Temple's bound by hand for the lowest S level of charges −2, −1, +5 with masses 1, 1, 9

Particles 1, 2 and 3 have charges −2, −1, +5 and masses 1, 1, 9, and move in continuous space. With ħ = 1,
H = p₁²/2 + p₂²/2 + p₃²/18 − 10/r₁ − 5/r₂ + 2/r₁₂,
where r₁ and r₂ are measured from particle 3 and p₃ = −p₁ − p₂.
The S sector has L = 0 and even parity. Its continuum starts at E∞ = −45, the 1s energy of the pair (1, 3), whose reduced mass is 0.9. Enclose its lowest level E₁ with a single exponential, relative to the binding energy B = E∞ − E₁.

Bounds are rounded outwards (lower ones down, upper ones up). Gaps and the final percentages come from the printed numbers.

Removing the recoil. Particle 3's kinetic energy and a share of particle 1's attraction form a hydrogenic problem, so p₃²/18 − 1/r₁ ≥ −9 × 1²/2. That leaves an atom with a fixed centre:
H ≥ H′ = p₁²/2 + p₂²/2 − 9/r₁ − 5/r₂ + 2/r₁₂ − 4.5

The next level. Removing the positive term 2/r₁₂ lowers the first levels to −57.5 (1s1s), −48.125 (1s2s) and −46.3888… (1s3s). On 1s1s and 1s2s, r₁₂ has the matrix D ≈ [0.35132, −0.10234; −0.10234, 1.2142], and by Cauchy–Schwarz 1/r₁₂ is at least the operator that is D⁻¹ on them and 0 elsewhere (Bazley's projection). Adding 2D⁻¹ to their energies gives [−51.6639, 0.4919; 0.4919, −46.4364], with eigenvalues −51.710 and −46.391. 1s3s and the higher states stay put, so, rounding down, E₂ ≥ −46.4. With no level in between, (H − E₁)(H + 46.4) ≥ 0, which is Temple's E₁ ≥ ⟨H⟩ − σ²/(−46.4 − ⟨H⟩) for a state with ⟨H⟩ < −46.4 and variance σ².

An uncorrelated function. Take φ = exp(−9r₁ − 3.4r₂), with θᵢ the angle at particle i:
Hφ/φ = −2314/45 − 11/(9r₂) + 2/r₁₂ − 3.4 cos θ₃.
Here ⟨1/r₂⟩ = 3.4, ⟨1/r₁₂⟩ ≈ 2.9589 and ⟨cos θ₃⟩ = 0, so ⟨H⟩ ≈ −51.4222 − 4.1556 + 5.9178 = −49.66. Also ⟨1/r₁₂²⟩ ≈ 15.556, ⟨1/r₂²⟩ = 23.12, ⟨1/(r₂r₁₂)⟩ ≈ 14.480, ⟨cos² θ₃⟩ = 1/3 and ⟨cos θ₃/r₁₂⟩ ≈ 0.49111. The covariances of 1/r₂, 1/r₁₂ and cos θ₃ are
[11.56, 4.420, 0; 4.420, 6.801, 0.4911; 0, 0.4911, 0.3333].
Weighted by the coefficients in Hφ/φ, the diagonal gives 17.269 + 27.204 + 3.853 and the cross terms −28.288, so σ² ≈ 20.04. Subtracting 20.04/3.26 gives −55.81 ≤ E₁ ≤ −49.66.

A correlated function. Take φ = exp(−9r₁ − 3.8r₂ + 0.25r₁₂):
Hφ/φ ≈ −53.085 − 7/(9r₂) + 1.5/r₁₂ + 2.25 cos θ₁ + 0.95 cos θ₂ − 3.8 cos θ₃.
Here ⟨1/r₂⟩ ≈ 3.584, ⟨1/r₁₂⟩ ≈ 3.026, ⟨cos θ₁⟩ ≈ 0.3640, ⟨cos θ₂⟩ ≈ 0.8620 and ⟨cos θ₃⟩ ≈ −0.02394, so ⟨H⟩ ≈ −53.085 − 2.788 + 4.539 + 0.819 + 0.819 + 0.091 = −49.605, which rounds up to −49.60. The covariances of 1/r₂, 1/r₁₂, cos θ₁, cos θ₂ and cos θ₃ are
[13.07, 4.610, 0.5122, −0.4441, 0.01234; 4.610, 6.927, −0.1237, −0.2931, 0.5122; 0.5122, −0.1237, 0.2913, −0.03256, −0.2541; −0.4441, −0.2931, −0.03256, 0.06676, −0.04934; 0.01234, 0.5122, −0.2541, −0.04934, 0.3317].
Weighted by the coefficients in Hφ/φ, the diagonal gives 7.91 + 15.59 + 1.47 + 0.06 + 4.79 and the cross terms −14.77, so σ² ≈ 15.05. Subtracting 15.05/3.2 gives −54.31 ≤ E₁ ≤ −49.60.

For scale, a separate calculation with 91 Hylleraas terms gives −49.76568 ≤ E₁ ≤ −49.76534, whose upper end gives B ≈ 4.77. These are several choices of exp(−αr₁ − βr₂ + γr₁₂), some tuned on a coarse grid:
choice | α, β, γ | E₁ ≤ | σ² | E₁ ≥ | gap/B
hydrogenic | 9, 4.5, 0 | −48.916 | 34.8 | −62.75 | 2.9
tuned for ⟨H⟩ at γ = 0 | 8.8, 3.2, 0 | −49.677 | 22.68 | −56.60 | 1.5
tuned for Temple at γ = 0 | 9, 3.4, 0 | −49.66 | 20.04 | −55.81 | 1.3
tuned for ⟨H⟩ | 9, 3.2, 0.05 | −49.678 | 18.657 | −55.37 | 1.2
tuned for Temple | 9, 3.8, 0.25 | −49.60 | 15.05 | −54.31 | 0.99
exact cusps | 9, 4.5, 1 | −49.058 | 48.9 | −67.5 | 3.9

One more term, ψ = (1 + t f) exp(−9r₁ − 3.8r₂ + 0.25r₁₂), with t chosen for the lower bound:
f | t | E₁ ≤ | σ² | E₁ ≥ | gap/B
r₁₂² | −0.19 | −49.55 | 13.2 | −53.75 | 0.88
r₁r₂ cos θ₃ | 0.68 | −49.66 | 10.47 | −52.88 | 0.68
r₂² | 1.7 | −49.42 | 10.67 | −52.96 | 0.74
The table leaves out f = r₁₂, (r₁ − r₂)², r₁r₂, r₁, r₂ and (r₁₂ − r₂), each of which removes under 3% of the lower bound's error. For f = r₁r₂ cos θ₃, in Lehmann's form, E₁ ≥ −46.4 + ‖(H + 46.4)ψ‖²/⟨ψ|H + 46.4|ψ⟩ ≈ −46.4 − (25.32 − 12.25t + 8.848t²)/(3.205 + 0.1737t − 0.1417t²), which at t = 0.68 is at least −52.88.

Measured from −49.76534, that function's upper bound is 2.2% of B higher and its lower bound 65% lower, against 160% without repulsion. Bazley's small matrix itself gives E₁ ≥ −51.71, which is 41% lower, and so beats every Temple bound from these one- and two-term functions.